Sums of squares for a spin-½ chain with XZX, XZ and Z terms

Each site n ∈ ℤ has a spin ½, with Pauli matrices Xₙ, Yₙ, Zₙ, and

H = Σₙ [−XₙZₙ₊₁Xₙ₊₂ − 0.5 (XₙZₙ₊₁ + Zₙ)].

Bound the ground-state energy per site, e, by writing H as a constant plus squares.

Bounds are rounded outwards (lower ones down, upper ones up), but values after ≈ are rounded to the nearest. Gaps come from the printed numbers, unless stated otherwise.

Term by term, e ≥ −2. Anticommuting terms do better, with a term shared among its translates where that helps: (−X₁Z₂X₃ − 0.5Z₁)² = 1.25 and (−0.25X₁Z₂ − 0.25X₂Z₃)² = 0.125, so e ≥ −√1.25 − √0.125 ≥ −1.472.

A square A†A has a nonnegative mean, and a Pauli string's lies in [−1, 1]. Write ≃ for equality once summed over translates.
A = 6 − 2Z₂ − X₃ − X₁Z₂ − X₂Z₃ − 4X₂Z₃X₄ has A†A = 59 + 4X₁ − 24Z₂ − 12X₃ + 8X₄ − 12X₁Z₂ − 12X₂Z₃ + 4Z₂X₃ + 2X₁Z₂X₃ − 48X₂Z₃X₄ ≃ 59 − 24Z₁ − 24X₁Z₂ + 4Z₁X₂ − 46X₁Z₂X₃.
The summand of H is then ≃ (1/48) A†A − 59/48 − (1/12) Z₁X₂ − (1/24) X₁Z₂X₃, so e ≥ −59/48 − 1/12 − 1/24 = −65/48 ≈ −1.3542.

A better choice:
B = 1 − 9X₂ − 7iX₁Y₂X₃ + 5X₂Z₃X₄ has B†B = 156 − 18X₂ − 90Z₃X₄ − 126X₁Z₂X₃ + 10X₂Z₃X₄ ≃ 156 − 18X₁ − 90Z₁X₂ − 116X₁Z₂X₃.
C = 8 − X₂ − 3Z₂ − 3X₁Z₂ − 5X₂Z₃X₄ has C†C = 108 + 18X₁ − 16X₂ − 48Z₂ − 48X₁Z₂ + 10Z₃X₄ − 80X₂Z₃X₄ ≃ 108 + 2X₁ − 48Z₁ − 48X₁Z₂ + 10Z₁X₂ − 80X₁Z₂X₃.
The summand of H is then ≃ (1/864) B†B + (1/96) C†C − 47/36 − (7/216) X₁Z₂X₃, so e ≥ −47/36 − 7/216 = −289/216 ≈ −1.3380.

A better choice:
D = 11 − 6X₂ − 2iY₂ − 3Z₃ − 8X₁Z₂X₃ has D†D = 234 − 132X₂ − 24Z₂ − 66Z₃ + 36X₂Z₃ + 32X₁X₂X₃ − 176X₁Z₂X₃ ≃ 234 − 132X₁ − 90Z₁ + 36X₁Z₂ + 32X₁X₂X₃ − 176X₁Z₂X₃.
E = 11 − 4Z₂ + iY₃ − 4X₁Z₂ − 2X₂Z₃ − 8X₂Z₃X₄ has E†E = 222 + 32X₁ − 88Z₂ + 32X₄ − 88X₁Z₂ − 4X₂X₃ − 44X₂Z₃ − 16X₂X₃X₄ − 176X₂Z₃X₄ ≃ 222 + 64X₁ − 88Z₁ − 4X₁X₂ − 132X₁Z₂ − 16X₁X₂X₃ − 176X₁Z₂X₃.
F = 5 − 5X₃ − 2iY₃ + X₁Z₂ − X₂Z₃ − 3X₂Z₃X₄ has F†F = 65 − 50X₃ − 20Z₃ + 6X₄ + 10X₁Z₂ + 4X₂X₃ − 10X₂Z₃ − 10X₁Z₂X₃ + 12X₂X₃X₄ − 30X₂Z₃X₄ ≃ 65 − 44X₁ − 20Z₁ + 4X₁X₂ + 12X₁X₂X₃ − 40X₁Z₂X₃.
The summand of H is then ≃ 0.00091 D†D + 0.00404 E†E + 0.0031 F†F − 1.31132 − 0.00204 X₁ − 0.00058 Z₁ + 0.00376 X₁X₂ + 0.00052 X₁Z₂ − 0.00168 X₁X₂X₃ − 0.0048 X₁Z₂X₃, so e ≥ −1.3247, after subtracting the sizes of the leftover strings.

Matrix-product states of bond dimension χ give e ≤ −1.2599 (χ = 2), −1.26052 (χ = 4) and −1.26054 (χ = 8 to 32). From its unrounded means, the best has ⟨D†D⟩ = 7.0, ⟨E†E⟩ = 10.08 and ⟨F†F⟩ = 2.55. With their weights these contribute 0.0064 + 0.0407 + 0.0079 = 0.0550 to its excess of about 0.0642 over −1.3247, and the leftover strings the rest. The best product state found has −1.02670, which puts the correlation energy at about 0.23384. Gaps to −1.26054 below are fractions of that.

A semidefinite program finds the best squares built from all strings, of limited length, in a window of sites, with leftover terms of H bounded by their size:

most factors | most sites spanned | window | strings | e ≥ | gap | time
1 | 1 | 4 | 13 | −1.686 | 182% | 0.02 s
1 | 1 | 12 | 37 | −1.684 | 181% | 0.03 s
2 | 2 | 4 | 40 | −1.282 | 9.2% | 0.04 s
2 | 2 | 10 | 112 | −1.2657 | 2.2% | 0.5 s
2 | 3 | 6 | 100 | −1.2642 | 1.6% | 0.3 s
3 | 3 | 4 | 112 | −1.282 | 9.2% | 0.2 s
3 | 3 | 6 | 208 | −1.2641 | 1.5% | 2 s
2 | 3 | 10 | 184 | −1.26136 | 0.35% | 3 s

So −1.26136 ≤ e ≤ −1.26054. The lower bound comes from the row (2, 3, 10), by a separate certificate that is not printed. The row (2, 3, 6) falls from −1.2642 to −1.2644 when the squares may not use ZₙXₙ₊₁ anywhere, −1.2644 without XₙYₙ₊₁, −1.2643 without Xₙ, −1.2643 without YₙXₙ₊₁, −1.2643 without Zₙ and −1.2643 without XₙXₙ₊₂. Dropping XₙXₙ₊₁ or ZₙYₙ₊₁ alone widens its unrounded gap by under 2%. Other strings, which it uses no more than these, were not tested.

uncertified mean | best row's optimum | trial state
XₙZₙ₊₁Xₙ₊₂ | 0.776 | 0.776
XₙZₙ₊₁ | 0.528 | 0.529
Zₙ | 0.443 | 0.440
Xₙ | 0.533 | 0.537
XₙXₙ₊₁ | 0.152 | 0.157
XₙXₙ₊₁Xₙ₊₂ | 0.033 | 0.033